Moment hierarchy for the spin-5/2 Heisenberg model on a 4/13-depleted square lattice, J = (1, 1, 0.8)

Spins 5/2 sit on an infinite square lattice with 4/13 of its sites removed. Its 2D cell has nine sites (A, B1 to B4, C1 to C4), and C1(−1,0) is C1 shifted by (−1,0) cells. Each cell's twelve bonds form three symmetry classes:
class 1, J₁ = 1: B1–C4, B2–C1, B3–C3, B4–C2 (making dimers)
class 2, J₂ = 1: A–C1(−1,0), A–C2, A–C3(0,−1), A–C4(−1,−1) (making four-arm stars)
class 3, J₃ = 0.8: B1–B2, B1–B3, B2–B4, B3–B4 (making squares)
H = Σ J Sᵢ·Sⱼ counts each bond once, with ħ = 1. Bound the ground-state energy per site, e.

Bounds and proved ranges are rounded outwards (lower ends down, upper ends up). Gaps and percentages come from the printed numbers.

Let c₁, c₂, c₃ be the means of ⟨S·S⟩ over each class. Then e = (4/9)c₁ + (4/9)c₂ + (16/45)c₃. Squares give a first bound. Their four-spin terms cancel by S×S = iS, and an unbonded pair is given its extreme S·S.
Let S be A's spin, and L₂ the sum over C1(−1,0), C2, C3(0,−1), C4(−1,−1). For U = −11S − 2.5 L₂ + iS×L₂ and V = 27.5 + S·L₂,
  0 ≤ U†·U + V² = 1815 + 126S·L₂ + 15L₂².
On average S·L₂ = 4c₂ and L₂² ≤ 110, so 504c₂ ≥ −3465.
Let S be B1's spin, and L₁ the spin of C4 and L₃ the sum over B2, B3. For U = −4.9 S − 1.9 L₁ − 1.2 L₃ + iS×(L₁ + 0.4 L₃) and V = 13 + S·(L₁ + 0.4 L₃),
  0 ≤ U†·U + V² = 379.0875 + 49.62 S·L₁ + 24.96 S·L₃ + 12.36 L₁² + 11.56 L₁·L₃ + 2.84 L₃².
On average S·L₁ = c₁, S·L₃ = 2c₃, L₁² = 8.75, L₁·L₃ ≤ 12.5 and L₃² ≤ 30, so 49.62 c₁ + 49.92 c₃ ≥ −716.9375.
Multiplying by 4409/5000000 and 0.007123 and adding gives e ≥ −8.16219 + R, with the remainder R = 0.09101 c₁ + 0.00002 c₂ − 0.00003 c₃ (rounded away from zero). Since c₁ ≥ −35/4, c₂ ≥ −35/4 and c₃ ≤ 25/4, R ≥ −0.7967. So e ≥ −8.9589.

Any state bounds e from above. These repeat a unit along the given cell vectors, perhaps with commuting or disjoint gates on top, so that interval arithmetic can evaluate them on the infinite lattice.
optimized unit | repeated by | e ≤
18 unentangled spins | (1,1) (1,−1) | −7.7777
18 spins with 24 commuting gates exp(−iθSᶻSᶻ), one a bond, in local axes | (1,1) (1,−1) | −8.3627
two 6-site, one 4-site and one 2-site cluster | (1,1) (1,−1) | −8.1930
two 6-site, one 4-site and one 2-site cluster joined by seven 2-site gates | (1,1) (1,−1) | −8.4066

The matrix ⟨P†Q⟩ over any list of operators is positive semidefinite in every state. A ground state averaged over symmetries keeps its energy, so entries can be equated under translations and 4 point operations, and many vanish or coincide by spin symmetries and time reversal. Optimizing over the remaining entries, or moments, is a semidefinite program, whose dual certificate is verified in interval arithmetic. Lists are centred on A, B1 and C1, with 1 included, and reach is the sum of an operator's sites' distances from the centre, in bonds. For example, with A, C2, C1(−1,0) as sites 0 to 2, the matrix's real part, summed over components, includes
P \ Q | S₀ | S₁ | S₂ | iS₀×S₁ | iS₀×S₂
S₀ | 35/4 | c₂ | c₂ | −c₂ | −c₂
S₁ | c₂ | 35/4 | ⟨S₁·S₂⟩ | c₂ | 0
S₂ | c₂ | ⟨S₁·S₂⟩ | 35/4 | 0 | c₂
iS₀×S₁ | −c₂ | c₂ | 0 | 1225/16 − c₂ − ⟨(S₀·S₁)²⟩ | (35/4)⟨S₁·S₂⟩ − Re⟨(S₀·S₁)(S₀·S₂)⟩
iS₀×S₂ | −c₂ | 0 | c₂ | (35/4)⟨S₁·S₂⟩ − Re⟨(S₀·S₁)(S₀·S₂)⟩ | 1225/16 − c₂ − ⟨(S₀·S₂)²⟩

rung | operators added (how many at each centre) | moments | e ≥ | relative gap to −8.4066 | uncertified c₁, c₂, c₃ | seconds
1 | Sᵢ to reach 1 (5+4+3) | 9 | −10.8889 | 30% | −8.75, −8.75, −8.75 | <0.1
2 | Sᵢ to reach 4 (29+24+23) | 108 | −10.8889 | 30% | −8.75, −8.75, −8.75 | <0.1
3 | Sᵢ·Sⱼ on bonds to reach 7 (32+24+23) | 257 | −10.8889 | 30% | −8.75, −8.75, −8.75 | <0.1
4 | Sᵢ×Sⱼ on bonds to reach 5 (16+14+14) | 398 | −8.6472 | 2.9% | −7.26, −6.81, −6.74 | 0.1
5 | rank-2 SᵢSⱼ on bonds to reach 5 (16+14+14) | 398 | −8.6472 | 2.9% | −7.26, −6.81, −6.74 | 0.1
6 | products of spins two steps apart to reach 2 (30+21+18) | 790 | −8.5971 | 2.3% | −7.29, −6.72, −6.66 | 0.4
7 | three-spin products to reach 4 (40+36+24) | 1363 | −8.5828 | 2.1% | −7.26, −6.72, −6.67 | 1
8 | Sᵢ to reach 8 (89+86+88); Sᵢ·Sⱼ on bonds to reach 9 (44+39+42); Sᵢ×Sⱼ on bonds to reach 9 (44+39+42); rank-2 SᵢSⱼ on bonds to reach 9 (44+39+42); products of spins two steps apart to reach 4 (54+48+48); three-spin products to reach 5 (40+44+40) | 4449 | −8.5510 | 1.7% | −7.20, −6.70, −6.67 | 22
Rank 2 is the symmetric traceless part of the tensor product, and pairs two steps apart get all three products. Three-spin products live on connected triples, as Sᵢ(Sⱼ·Sₖ) and Sᵢ·(Sⱼ×Sₖ). The levels of a two-arm star require 2c₃ ≥ −15, but rungs 1, 2 and 3 have −17.50, −17.50 and −17.50. Rung 4 has −13.48.

Starting from rung 7's −8.5828, each group of operators is either dropped or extended by one shell, and the extensions' gains were used to choose rung 8:
operators | e ≥ if dropped | next reach (how many) | moments | e ≥ if extended
Sᵢ | −8.6397 | 5 (37+37+37) | 1643 | −8.5683
Sᵢ·Sⱼ on bonds | −8.5894 | 9 (44+39+42) | 1532 | −8.5828
Sᵢ×Sⱼ on bonds | −8.6619 | 7 (32+24+23) | 1653 | −8.5683
rank-2 SᵢSⱼ on bonds | −8.5828 | 7 (32+24+23) | 1653 | −8.5828
products of spins two steps apart | −8.5971 | 4 (54+48+48) | 1844 | −8.5781
three-spin products | −8.5971 | 5 (40+44+40) | 1635 | −8.5806
Dropping Sᵢ×Sⱼ on bonds costs most, 0.0791 or 45% of that rung's gap.

Rung 8 raises the −8.9589 worked out above to −8.5510, with a separate certificate that isn't printed. So −8.5510 ≤ e ≤ −8.4066, which is 0.6289 to 0.7733 below the unentangled state's −7.7777. Quantum Monte Carlo on 900 sites at temperature 1/20 gives an uncertified −8.5195 ± 0.0016, 22% of the way from the lower bound to the upper. Minimizing and maximizing a mean under rung 7 and e ≤ −8.4066 bounds it too.
symmetry-averaged mean | rung 8, uncertified | best trial state | proved range
c₁ | −7.202 | −7.168 | −7.844 to −6.350
c₂ | −6.703 | −6.702 | −6.872 to −6.177
c₃ | −6.668 | −6.306 | −7.165 to −5.750
S·S on A–B4 (2 steps) | 5.667 | not run | 4.485 to 6.200
S·S on A–B2 (3 steps) | −5.349 | not run | −6.530 to −3.470
S·S on A–B3 (3 steps) | −5.349 | not run | −6.530 to −3.470
S·S on A–C1 (4 steps) | 5.460 | not run | not run
S·S on A–B1 (4 steps) | 5.294 | not run | not run

At other values of J₂, rung 7 and a state with commuting gates, its repeating unit and angles chosen afresh for each row, give these bounds, beside the rung's uncertified means:
J₂ | e ≥ | e ≤ | relative gap | c₁ | c₂ | c₃ | S·S on A–B4
0.25 | −6.3630 | −6.1728 | 3.1% | −7.45 | −6.53 | −6.55 | 5.65
0.5 | −7.0965 | −6.8971 | 2.9% | −7.37 | −6.65 | −6.59 | 5.72
0.75 | −7.8376 | −7.6281 | 2.7% | −7.31 | −6.69 | −6.63 | 5.74
1.25 | −9.3309 | −9.0997 | 2.5% | −7.21 | −6.74 | −6.70 | 5.76
1.5 | −10.0810 | −9.8386 | 2.5% | −7.17 | −6.76 | −6.72 | 5.76
2 | −11.5855 | −11.3206 | 2.3% | −7.10 | −6.78 | −6.76 | 5.77